Partition function of an Ising ferromagnet on a 3×3 cylinder

Spins σ = ±1 on sites a to i have H = −ΣJσσ′ over 15 bonds.
J = 1: ab, ad, ag, bc, be, bh, cf, ci, de, dg, ef, eh, fi, gh, hi
Bound ln Z at kT = 3.

Bounds are rounded outwards (lower ones down, upper ones up), and the gaps between them come from the printed numbers.

As a trial state, keep only the tree ag, bh, ci, dg, eh, fi, gh, hi. Correlations multiply along it, with t = tanh(1/3) = 0.3215, so the other bonds' J⟨σσ⟩ are: ab via gh, t³; ad via g, t²; bc via hi, t³; be via h, t²; cf via i, t²; de via gh, t³; ef via hi, t³. Gibbs–Bogoliubov adds (3t² + 4t³)/T to 9 ln 2 + 8 ln cosh(1/3), so ln Z ≥ 6.822. Retuning the tree's correlations gives 6.960, with eh moving most, to 0.62.

If a random tree contains each bond with probability ρ, then H is the mean of tree models with couplings J/ρ, and convexity bounds ln Z from above. With the two trees
ab, ag, be, cf, ci, dg, ef, eh
ad, bc, bh, de, ef, fi, gh, hi
equally likely, ln Z ≤ 9 ln 2 + 7 ln cosh(2/3) + ln cosh(1/3) ≤ 7.746. Over all 1,728 spanning trees, ρ is the effective resistance: 4/9 on be, bh, eh; 19/36 on ad, ag, cf, ci, dg, fi; 7/12 on ab, bc, de, ef, gh, hi. That gives 7.720.

Any n sites can hold Σρ ≤ n − 1, and within that limit the best ρ evens out |J|/ρ. The densest part is the whole graph, with Σ|J| = 15 for eight tree bonds. So ln Z ≤ 9 ln 2 + 8 ln cosh(5/8) ≤ 7.709, whatever the signs.

Splitting Z by the relative signs of some spins merges them into one, which feels the sum of their fields. Each line bounds one branch's ln Z with its own best ρ, after any constant ΣJσσ′/T among the merged spins.
a = e: field 2b + 2d + f + g + h; 8 ln 2 + 4 ln cosh(3/4) + 3 ln cosh(2/3) ≤ 7.201
a = −e: field −f + g − h; 8 ln 2 + 6 ln cosh(5/9) + ln cosh(1/3) ≤ 6.482
a = e = g: field 2b + 3d + f + 2h; 1/3 + 7 ln 2 + ln cosh(1) + 2 ln cosh(5/6) + 3 ln cosh(2/3) ≤ 6.868
a = e = −g: field 2b + d + f; −1/3 + 7 ln 2 + ln cosh(2/3) + 4 ln cosh(7/12) + ln cosh(1/3) ≤ 5.426
a = −e = g: field d − f; 1/3 + 7 ln 2 + 4 ln cosh(1/2) + 2 ln cosh(1/3) ≤ 5.775
a = −e = −g: field −d − f − 2h; −1/3 + 7 ln 2 + ln cosh(2/3) + 4 ln cosh(7/12) + ln cosh(1/3) ≤ 5.426
a = e = g = c: field 3b + 3d + 2f + 2h + i; 1/3 + 6 ln 2 + 3 ln cosh(1) + 2 ln cosh(5/6) ≤ 6.420
a = e = g = −c: field b + 3d + 2h − i; 1/3 + 6 ln 2 + ln cosh(1) + 3 ln cosh(2/3) + ln cosh(1/3) ≤ 5.603
a = e = −g = c: field 3b + d + 2f + i; −1/3 + 6 ln 2 + ln cosh(1) + 3 ln cosh(2/3) + ln cosh(1/3) ≤ 4.937
a = e = −g = −c: field b + d − i; −1/3 + 6 ln 2 + 3 ln cosh(4/9) + 2 ln cosh(1/3) ≤ 4.222
a = −e = g = c: field b + d + i; 1/3 + 6 ln 2 + 3 ln cosh(4/9) + 2 ln cosh(1/3) ≤ 4.889
a = −e = g = −c: field −b + d − 2f − i; 1/3 + 6 ln 2 + 2 ln cosh(2/3) + 2 ln cosh(1/2) + ln cosh(1/3) ≤ 5.202
a = −e = −g = c: field b − d − 2h + i; −1/3 + 6 ln 2 + 3 ln cosh(2/3) + 2 ln cosh(1/3) ≤ 4.558
a = −e = −g = −c: field −b − d − 2f − 2h − i; −1/3 + 6 ln 2 + 3 ln cosh(7/9) + ln cosh(2/3) + ln cosh(1/3) ≤ 4.916
The table sums Z over these branches and those of further splits, giving each its own retuned tree for the lower bound. The spins are picked greedily for the upper bound, in an untimed search. Gaps are relative to ln Z − 9 ln 2, which by enumeration is 1.025.
spins merged | ln Z ≥ | ln Z ≤ | gap | time
ae | 7.063 | 7.598 | 52% | 0.07 s
aeg | 7.120 | 7.461 | 33% | 0.1 s
aegc | 7.210 | 7.402 | 19% | 0.2 s
aegch | 7.254 | 7.293 | 3.8% | 0.1 s
aegchf | 7.263 | 7.264 | 0.098% | 0.05 s

Of three rings of 3 bonds, none is frustrated; of six rings of 4 bonds, none is frustrated. Enumeration gives the levels −15 (×2), −9 (×16), −7 (×18), −5 (×24), … and ln Z = 7.263. Bethe's choice ρ = 1 gives 7.057, which the bounds already show to be too low. At other temperatures, without branching, ln Z is bounded as follows.
T | tree ≥ | exact | reweighted ≤
12 | 6.26 | 6.29 | 6.34
6 | 6.36 | 6.47 | 6.63
3/2 | 10.81 | 10.90 | 11.33
3/4 | 20.69 | 20.70 | 20.75